Contact forces on a line: energy bounds for ABCD with masses 3 : 4 : 1 : 6

Particles on a continuous line, at zero total momentum, have H = Σpᵢ²/2mᵢ − Σgᵢⱼ δ(xᵢ − xⱼ), with ħ = 1, masses m_A = 3, m_B = 4, m_C = 1 and m_D = 6, and couplings g_AB = 4, g_AC = 2, g_AD = 1, g_BC = 3, g_BD = 3 and g_CD = 1. Bound the bottom E of the spectrum of ABCD, and test its stability.

Bounds given as decimals are rounded outwards (lower ones down, upper ones up), and decimal values of ε down. Percentages come from the printed numbers.

Pairs. If the kinetic energy is shared out as Σaᵢⱼpᵢⱼ², with pᵢⱼ conjugate to xᵢ − xⱼ, each attractive pair contributes at least −g²/4a. With μ the reduced mass, the naive a = 1/(6μ) drops the pairs' overall motion, and Hall and Post's a = (mᵢ + mⱼ)/(2μΣm) does not. Their optimized version also mixes spectators' momenta into each pᵢⱼ (particles are numbered alphabetically). Percentages are gaps to the best upper bound, relative to its size.
The attractive pairs AB, AC, AD, BC, BD and CD get a = (7/72, 2/9, 1/12, 5/24, 5/72, 7/36) and E ≥ −288/7 − 9/2 − 3 − 54/5 − 162/5 − 9/7 = −6519/70 (117%), or a = (7/48, 4/21, 9/56, 25/112, 25/168, 7/24) and E ≥ −192/7 − 21/4 − 14/9 − 252/25 − 378/25 − 6/7 ≥ −60.30 (41%). With p₁₂ = (p₁ − p₂)/2 − (5/42)p₃ − (5/28)p₄, p₁₃ = (p₁ − p₃)/2 + (49/150)p₂ + (47/150)p₄, p₁₄ = (p₁ − p₄)/2 − (1/17)p₂ − (5/102)p₃, p₂₃ = (p₂ − p₃)/2 + (27/70)p₁ + (109/280)p₄, p₂₄ = (p₂ − p₄)/2 + (1/8)p₁ + (5/72)p₃ and p₃₄ = (p₃ − p₄)/2 − (99/290)p₁ − (52/145)p₂, the shares can be a = (0.23694, 0.21923, 0.066132, 0.32862, 0.16470, 0.11071), rounded down, and E ≥ −47.99 (12%).

Orderings. Cut space into the orderings of the particles, and split each contact's g into shares y and y′ for the two orderings that meet there. In one ordering, give the particles numbers u that step up by y from left to right. Completing the squares |∂ᵢΨ + 2mᵢuᵢΨ|², with Σmu shifted to 0, absorbs those shares and leaves the energy ε = −2[Σmu² − (Σmu)²/Σm], so E ≥ min ε. One choice is y = g/2. Another is Barta's, 2mᵢuᵢ = −∂ᵢ ln ψ for ψ = exp(−Σκᵢⱼ|xᵢ − xⱼ|) with κ = μg, and then ε is ψ's local energy. Mirror images are counted together.
Here κ = 48/7 (AB), 3/2 (AC), 2 (AD), 12/5 (BC), 36/5 (BD) and 6/7 (CD).
ordering | ε for y = g/2 | 2mu from ψ | its ε
ABCD | −1917/28 | −145/14, −96/35, 213/70, 352/35 | −31.88
ABDC | −388/7 | −145/14, −96/35, 292/35, 333/70 | −35.94
ACBD | −69 | −145/14, −123/70, 72/35, 352/35 | −1419/50
ACDB | −223/7 | −145/14, −123/70, −152/35, 576/35 | −54.85
ADBC | −825/28 | −145/14, −212/35, 408/35, 333/70 | −49.24
ADCB | −27 | −145/14, −212/35, −3/70, 576/35 | −54.80
BACD | −423/7 | −576/35, 47/14, 213/70, 352/35 | −48.80
BADC | −243/7 | −576/35, 47/14, 292/35, 333/70 | −52.85
BCAD | −321/7 | −576/35, 3/70, 89/14, 352/35 | −2451/50
BDAC | −159/7 | −576/35, 152/35, 103/14, 333/70 | −55.77
CABD | −69 | −333/70, −103/14, 72/35, 352/35 | −29.30
CBAD | −1377/28 | −333/70, −408/35, 89/14, 352/35 | −43.47
Halving is limited by ACBD, where u = (0, 1, 5/2, 4) and E ≥ −2[122 − 35²/14] = −69 (61%). Barta's choice is limited by BDAC, and gives E ≥ −55.77 (30%).

Best shares. Maximizing min ε, with y + y′ ≥ g at each contact, is a convex problem, whose solution is rounded here. The last column compares its multipliers with the orderings' probabilities in the best one-term trial state, each rounded so that they add up to 1.
ordering | y | ε | probability
ABCD | 1.78, 1.77, −0.47 | −43.01 | 0.052 / 0.060
ABDC | 1.65, 1.16, 1.47 | −43.25 | 0.135 / 0.137
ACBD | 0.9, 1.23, 1.05 | −43.23 | 0.053 / 0.064
ACDB | 0.86, 0.61, 1.95 | −43.03 | 0.052 / 0.044
ADBC | 1.03, 1.84, 1.08 | −43.12 | 0.128 / 0.120
ADCB | 1.03, 0.39, 1.92 | −43.25 | 0.042 / 0.036
BACD | 2.22, 1.04, −0.46 | −42.92 | 0.042 / 0.041
BADC | 2.35, 0.16, 1.46 | −43.10 | 0.108 / 0.094
BCAD | 1.85, 0.96, −0.03 | −43.13 | 0.036 / 0.036
BDAC | 2.03, 0.84, 1.14 | −43.17 | 0.117 / 0.101
CABD | 1.1, 1.68, 0.97 | −43.12 | 0.124 / 0.147
CBAD | 1.15, 2.32, −0.03 | −43.27 | 0.111 / 0.120
So E ≥ −43.27, and with six decimals in y, E ≥ −43.15 (0.75%, 0.09 s).

Upper bounds. The state exp(−Σ c × gap between neighbours) is continuous if each rate c depends only on the two groups that the gap separates, and an ordering then has weight Π1/c, as does its mirror image.
Barta's ψ has c = 145/14 (A|BCD), 576/35 (B|ACD), 333/70 (C|ABD), 352/35 (D|ABC), 131/10 (AB|CD), 424/35 (AC|BD) and 1149/70 (AD|BC), and the weighted mean of its unrounded ε gives E ≤ −42.26. Rates (11, 16, 4.8, 11, 14, 13, 16) give −42.57, and a sum of six such terms gives −42.83 (7.5 s).

Result. The same method bounds the fragments, whose energies are the break-up thresholds. For the whole cluster, −43.15 ≤ E ≤ −42.83. The thresholds obey E(ABD) ≥ −30.88, E(ABC) ≥ −22.46, E(BCD) ≥ −16.98 and E(CD) + E(AB) ≥ −14.15, and the rest are no lower than the last, so ABCD is stable by at least 11.